O(3) quantum rotors on the trellis lattice

Each site of the infinite trellis lattice (the 3.3.3.4.4 tiling, of ladders joined by zigzag bonds) has a unit vector n with 3 components, whose squared angular momentum L² has levels l(l + 1). A site has 2 leg bonds, 1 rung bond and 2 zigzag bonds.
H = ½ Σ L_i² − ¼ Σ_leg n_i·n_j − ¼ Σ_rung n_i·n_j − ¾ Σ_zigzag n_i·n_j.
Bound the ground-state energy per site, e.

Bounds are rounded outwards (lower ones down, upper ones up). Gaps come from the printed bounds.

Write the coupling as −(9/8)n·γn, where the matrix γ has 1/9 on leg bonds, 1/9 on rung bonds and 1/3 on zigzag bonds. Then −1 ≤ γ ≤ 1, and dropping L² gives e ≥ −9/8. Next give each bond the share |γ_ij| of its ends' kinetic energy. Its ground state is rotation invariant, and there it is |γ_ij| times the pendulum L² − (9/4) cos θ, with cos θ = n_i·n_j, which is tridiagonal on the zonal harmonics C_l, since cos θ C_l = ((l + 1)C_(l+1) + l C_(l−1))/(2l + 1). Its off-diagonal entries are negative, so putting any positive numbers in place of the C_l bounds it by the least ratio of a row's value to its C_l. Successive ratios C_l/C_(l−1) = 0.303, 0.137, 0.0765, 0.0515, 1, 1, … give at least −0.6818. The shares add up to ½ per site, so e ≥ −0.341.

Completing a square gives L_i² ≥ div F_i − F_i² for any tangent field F_i. For a matrix B = b(γ), let F_i be the part of (Bn)_i tangent to the sphere, and s = n_i·(Bn)_i. Then L_i² ≥ 2(B_ii − s) + s² − (Bn)_i², and s² − 2s ≥ −1. What is left of H is a quadratic form in unit vectors, which its extreme eigenvalue bounds, so
e ≥ tr b − 1/2 − ½ max(b² + (9/4)γ),
with the trace taken per site and the maximum over −1 ≤ γ ≤ 1. Closed walks, with steps u = 1/9, v = 1/9 and w = 1/3, give tr γ² = 2u² + v² + 2w² = 7/27, tr γ³ = 6uw² = 2/27, tr γ⁴ = 6u⁴ + 12u²v² + 24u²w² + v⁴ + 8v²w² + 6w⁴ = 793/6561 and tr γ⁵ = 60u³w² + 40uv²w² + 40uw⁴ = 460/6561, while tr γ = 0.
b = 1.431 − 0.786γ has tr b = 1.431 and b² + (9/4)γ = 2.047761 + 0.000468γ + 0.617796γ² ≤ 2.6661, so e ≥ −0.403.
b = 1.534 − 0.824γ − 0.331γ² has tr b ≈ 1.44819 and b² + (9/4)γ = 2.353156 − 0.278032γ − 0.336532γ² + 0.545488γ³ + 0.109561γ⁴ ≤ 2.3937, so e ≥ −0.249.
b = 1.535 − 0.755γ − 0.296γ² − 0.153γ³ has tr b ≈ 1.44693 and b² + (9/4)γ = 2.356225 − 0.06785γ − 0.338695γ² − 0.02275γ³ + 0.318646γ⁴ + 0.090576γ⁵ + 0.023409γ⁶ ≤ 2.3597, so e ≥ −0.233.
The spherical model's b = √(2.25 − (9/4)γ) has tr b ≥ 1.4247 by Gauss quadrature, so e ≥ −0.201, which is the spin-wave energy less 1/2.

From above, independent rotors with |ψ|² = exp(κ cos θ) have ⟨cos θ⟩ = m(κ) = coth κ − 1/κ and energy ¼κm − (9/8)m². At κ = 1.9, m = 0.5194 and e ≤ −0.056. Let h = (9/4)γn. The Jastrow state |ψ|² = exp(½β Σ n·h) has, by parts, the energy (¼β − ½)⟨n·h⟩. Take β = 0.81. Given the neighbours, n·h has the mean |h|m(β|h|). As m(x)/x falls, |h| ≤ 9/4, and ⟨h²⟩ ≥ 21/16 by Griffiths' inequality, ⟨n·h⟩ ≥ (7/12)m(1.8225) ≥ 0.2945, and e ≤ −0.087. Let |ψ|² be the distribution of the directions of Gaussian vectors, each component with covariance R = (9/4 + 0.19 − (9/4)γ)^(−1/2). Their correlation ρ ≥ 0.1471, 0.08723 and 0.2414 across bonds gives ⟨n_i·n_j⟩ = (8/(3π))ρ ₂F₁(½, ½; 5/2; ρ²) ≥ 0.1251, 0.07409 and 0.2061. The kinetic energy is ⅛ of the Fisher information under rotations, which forgetting the lengths can't raise. So it is at most ¾(R_ii (R⁻¹)_ii − 1) ≤ 0.1030, and e ≤ 0.1030 − 1/4 × 0.1251 − 1/8 × 0.07409 − 3/4 × 0.2061 ≤ −0.092.

The table collects the lower bounds, by the degree of b. Gaps to −0.092 are relative to the best trial state's |e|, 0.092.
method | e ≥ | gap | seconds
single bonds | −0.341 | 271% | –
degree 1 | −0.403 | 338% | 0.005
degree 2 | −0.249 | 171% | 0.007
degree 3 | −0.233 | 153% | 0.01
degree 5 | −0.211 | 129% | 0.02
degree 8 | −0.204 | 122% | 0.06
square root | −0.201 | 118% | 0.1
So −0.201 ≤ e ≤ −0.092. Second-order perturbation theory gives −(1/16 + 1/2 × 1/16 + 9/16)/6 ≈ −0.109, which isn't excluded. Spin waves give −9/8 + 1.425 ≈ 0.30, above a trial state.

With N components, the coupling scaled as N(N − 1), and the better lower bound's gap relative to the size of the upper bound:
N | factor | e ≥ (bonds) | e ≥ (square root) | e ≤ | state | gap
2 | 1/3 | −0.1175 | −0.0888 | −0.0299 | Jastrow | 197%
5 | 10/3 | −1.107 | −0.548 | −0.351 | Gaussian | 56%
9 | 12 | −3.91 | −1.76 | −1.38 | Gaussian | 28%
16 | 40 | −12.88 | −5.53 | −4.83 | Gaussian | 14%
32 | 496/3 | −52.81 | −22.02 | −20.61 | Gaussian | 6.8%